A particle in a wavy disc with the harmonics 2 and 5

A hard wall follows (1.5ρ cos t, ρ sin t), with ρ = 1 + 0.1 cos 2t + 0.05 cos 5t. Bound the lowest eigenvalue λ of the continuum −∇² inside.

Bounds, including those on the sums u and v, are rounded outwards (lower ones down, upper ones up). Percentages come from the printed bounds.

The area is 1.509375π, so Faber–Krahn gives λ ≥ 3.831. In polar coordinates, these two sums solve −∇²ψ = k²ψ exactly, for k = 2.09 and 2.19:

u = J₀(2.09r) + 0.02 J₁(2.09r) cos θ + 0.84 J₂(2.09r) cos 2θ − 0.29 J₃(2.09r) cos 3θ + 0.14 J₄(2.09r) cos 4θ + 2.7 J₅(2.09r) cos 5θ
v = J₀(2.19r) + 0.06 J₁(2.19r) cos θ + 0.78 J₂(2.19r) cos 2θ − 0.3 J₃(2.19r) cos 3θ + 0.04 J₄(2.19r) cos 4θ + 1.7 J₅(2.19r) cos 5θ

Along the part of the wall that symmetry doesn't repeat, with each term rounded to three decimals and left out if that gives zero:

t | r, θ | u on the wall | v on the wall
0° | 1.725, 0.0° | −0.392 + 0.002 + 0.373 − 0.116 + 0.031 + 0.243 = 0.141 | −0.402 + 0.001 + 0.323 − 0.125 + 0.010 + 0.183 = −0.010
15° | 1.618, 10.1° | −0.361 + 0.004 + 0.371 − 0.093 + 0.020 + 0.120 = 0.061 | −0.386 + 0.007 + 0.331 − 0.102 + 0.006 + 0.091 = −0.053
30° | 1.401, 21.1° | −0.235 + 0.007 + 0.302 − 0.039 + 0.002 − 0.028 = 0.009 | −0.282 + 0.018 + 0.282 − 0.043 + 0.001 − 0.021 = −0.045
45° | 1.230, 33.7° | −0.083 + 0.008 + 0.147 + 0.013 − 0.008 − 0.058 = 0.019 | −0.139 + 0.022 + 0.141 + 0.015 − 0.003 − 0.045 = −0.009
60° | 1.117, 49.1° | 0.037 + 0.007 − 0.050 + 0.045 − 0.008 − 0.016 = 0.015 | −0.021 + 0.020 − 0.049 + 0.052 − 0.003 − 0.012 = −0.013
75° | 1.001, 68.1° | 0.171 + 0.004 − 0.226 + 0.038 + 0.022 = 0.009 | 0.115 + 0.012 − 0.222 + 0.044 + 0.017 = −0.034
90° | 0.900, 90.0° | 0.293 − 0.273 + 0.004 = 0.024 | 0.241 − 0.270 + 0.001 = −0.028
105° | 0.901, 111.9° | 0.292 − 0.004 − 0.198 − 0.029 − 0.013 = 0.048 | 0.240 − 0.013 − 0.195 − 0.034 − 0.011 = −0.013
120° | 1.060, 130.9° | 0.102 − 0.007 − 0.048 − 0.040 − 0.007 + 0.013 = 0.013 | 0.044 − 0.021 − 0.047 − 0.046 − 0.002 + 0.010 = −0.062
135° | 1.320, 146.3° | −0.168 − 0.007 + 0.153 − 0.015 − 0.010 + 0.080 = 0.033 | −0.221 − 0.019 + 0.145 − 0.017 − 0.003 + 0.061 = −0.054
150° | 1.522, 158.9° | −0.315 − 0.005 + 0.302 + 0.045 + 0.002 + 0.039 = 0.068 | −0.351 − 0.012 + 0.275 + 0.049 + 0.001 + 0.030 = −0.008
165° | 1.580, 169.9° | −0.345 − 0.004 + 0.377 + 0.090 + 0.019 − 0.109 = 0.028 | −0.374 − 0.009 + 0.339 + 0.099 + 0.006 − 0.083 = −0.022
180° | 1.575, 180.0° | −0.342 − 0.004 + 0.402 + 0.104 + 0.024 − 0.170 = 0.014 | −0.373 − 0.010 + 0.362 + 0.114 + 0.008 − 0.129 = −0.028

A fine grid with a bound on the second derivative proves u ≥ 0.0071 and v ≤ −0.0069 on the whole wall. As v(0) = 1, a nodal domain of v lies inside, so λ ≤ 2.19² = 4.7961. If u were negative somewhere inside, that nodal domain would have the level 2.09², and so by Faber–Krahn an area of at least 1.323π. For r ≤ 0.45, |Jₘ(x)| ≤ (x/2)ᵐ/m! gives u ≥ J₀(0.9405) − 0.109 > 0. The remaining area 1.306875π is too small. So u is positive, and by Barta λ ≥ 2.09² = 4.3681. Linear programs for the coefficients, which must leave a margin for the gaps in the grid, give:

highest order | lower | upper | gap/upper | time
0 | 1.94 | 7.44 | 74% | 0.2 s
1 | 2.11 | 7.15 | 70% | 0.3 s
2 | 4.08 | 5.04 | 19% | 0.4 s
4 | 4.11 | 4.99 | 18% | 0.7 s
7 | 4.50 | 4.63 | 2.8% | 1.1 s
11 | 4.527 | 4.597 | 1.5% | 1.4 s
17 | 4.551 | 4.573 | 0.48% | 2.0 s

The best lower bound, 4.551, beats Faber–Krahn by 19%.